Lowest level of a polyomino of 16 squares with hard, free and attractive walls

· A B · ·
C D E F ·
G H I J K
L M N O P

In the union of these 16 unit squares, a particle has the energy ∫|∇ψ|² + ∮αψ², so that ∂ψ/∂n + αψ = 0 on the boundary. Here α = −0.5 along the top of K; α = 0 (free, or Neumann) along the left of CGL and the right of F; and α = ∞ (hard, ψ = 0) on every other wall. Bound the lowest eigenvalue λ, in the continuum, and decide its sign. Then bound the probabilities of some well-occupied squares.

Bounds, including those on probabilities, are rounded outwards (lower ones down, upper ones up). Gaps and the probabilities' ranges come from the printed numbers.

Along a straight run of squares, the energy per unit probability is at least the lowest level of an interval with the same length and end coefficients.

direction | runs | length | α at the ends | level ≥
along x | AB | 2 | ∞, ∞ | 2.467
along x | CDEF | 4 | 0, 0 | 0
along x | GHIJK, LMNOP | 5 | 0, ∞ | 0.098
along y | ADHM, BEIN | 4 | ∞, ∞ | 0.616
along y | CGL, FJO | 3 | ∞, ∞ | 1.096
along y | KP | 2 | −0.5, ∞ | 0

No square's two runs are cheaper than K's, so slicing gives λ ≥ 0.098.

From above, try a piecewise bilinear ψ with these corner values:

 ·  0  0  0  ·  ·
 0  0 10  0  0  ·
19 20 19 15 11  0
19 19 17 14  8  0
 0  0  0  0  0  0

Summed over A to P, ∫|∇ψ|² = (400 + 400 + 2284 + 1504 + 1194 + 1054 + 4 + 28 + 88 + 178 + 564 + 2166 + 1954 + 1464 + 816 + 256)/6 = 7177/3 and ∫ψ² = (400 + 400 + 4564 + 6124 + 4944 + 2044 + 13342 + 12670 + 9550 + 5272 + 1092 + 4332 + 3892 + 2892 + 1488 + 256)/36 = 36631/18. The integral of ψ² is 121/3 where α = −0.5. So λ ≤ 42699/36631 ≤ 1.166.

Hersch's method gives each shared edge its own number p, and adds p∫ψ² over that edge to the energy on one side and −p∫ψ² on the other, which changes nothing in total. Each square then separates into intervals with these Robin coefficients at their ends (α at walls), and λ is at least the lowest square's level. The table gives each interval's two coefficients and its ground state, with rounded constants and coordinates measured within the square, and adds up the exact levels, each rounded down.

square | x ends: ground state | y ends: ground state | level ≥
A | (∞, 0.1): sin(1.63x) | (−1.5, ∞): sinh(1.29(1−y)) | 2.663 − 1.659 = 1.004
B | (−0.1, ∞): sin(1.50(1−x)) | (−1.39, ∞): sinh(1.12(1−y)) | 2.263 − 1.266 = 0.997
C | (0, −0.4): cosh(0.678x) | (−0.46, ∞): sin(1.21(1−y)) | −0.460 + 1.455 = 0.995
D | (0.4, 0.1): cos(0.679x − 0.53) | (−0.3, 1.5): sin(0.728(1−y) + 0.45) | 0.460 + 0.530 = 0.990
E | (−0.1, 0.7): cos(0.663x + 0.15) | (−0.26, 1.39): sin(0.743(1−y) + 0.49) | 0.439 + 0.552 = 0.991
F | (−0.7, 0): cosh(0.948(1−x)) | (−0.27, ∞): sin(1.38(1−y)) | −0.898 + 1.896 = 0.998
G | (0, −0.02): cosh(0.142x) | (0.66, 0.46): cos(1.01y − 0.58) | −0.021 + 1.015 = 0.994
H | (0.02, 0.11): cos(0.356x − 0.056) | (0.67, 0.3): cos(0.933y − 0.62) | 0.126 + 0.871 = 0.997
I | (−0.11, 0.3): cos(0.384x + 0.28) | (0.69, 0.26): cos(0.919y − 0.64) | 0.147 + 0.845 = 0.992
J | (−0.3, 0.59): sin(0.321(1−x) + 0.50) | (0.75, 0.27): cos(0.947y − 0.67) | 0.102 + 0.897 = 0.999
K | (−0.59, ∞): sin(1.06(1−x)) | (0.74, −0.5): sinh(0.347y + 0.51) | 1.133 − 0.121 = 1.012
L | (0, 0.04): cos(0.199x) | (∞, −0.66): sin(0.976y) | 0.039 + 0.953 = 0.992
M | (−0.04, 0.12): cos(0.271x + 0.15) | (∞, −0.67): sin(0.963y) | 0.073 + 0.927 = 1.000
N | (−0.12, 0.3): cos(0.368x + 0.31) | (∞, −0.69): sin(0.935y) | 0.135 + 0.874 = 1.009
O | (−0.3, 0.91): sin(0.528(1−x) + 0.53) | (∞, −0.75): sin(0.845y) | 0.279 + 0.713 = 0.992
P | (−0.91, ∞): sin(0.515(1−x)) | (∞, −0.74): sin(0.861y) | 0.265 + 0.740 = 1.005

Hence λ ≥ 0.990, set by D. Subdividing tightens this. Each row below uses the optimal p on its grid for the lower bound, and Rayleigh–Ritz with piecewise biquadratic functions for the upper one. The best trial state's kinetic energy is 1.05. Graded parts grow as 1:3:5:… from both ends.

parts per side | numbers p | functions | lower | upper | gap/kinetic energy | time
1 | 23 | 55 | 0.996 | 1.046 | 4.8% | 6 ms
2 equal | 110 | 239 | 1.016 | 1.040 | 2.3% | 20 ms
4 graded | 476 | 991 | 1.0293 | 1.0375 | 0.78% | 30 ms
8 graded | 1976 | 4031 | 1.0344 | 1.0370 | 0.25% | 0.1 s
16 graded | 8048 | 16255 | 1.03621 | 1.03693 | 0.069% | 0.6 s

The attraction is too weak to pull λ below zero, which slicing is the first to prove.

Add a potential ±v where the ground state has probability P. As a trial state it gives λ(±v) ≤ λ ± vP, so with λ ≤ 1.03693, Hersch's lower bounds on λ(+v) and λ(−v) confine P.

place | v | λ(+v) ≥ | λ(−v) ≥ | proved range of P | best trial state
H | 0.2 | 1.06916 | 1.00053 | 16.1% to 18.2% | 17.2%
G | 0.1 | 1.05225 | 1.01795 | 15.3% to 19.0% | 17.2%
I | 0.2 | 1.06151 | 1.00797 | 12.2% to 14.5% | 13.4%
D | 0.2 | 1.05381 | 1.01651 | 8.4% to 10.3% | 9.3%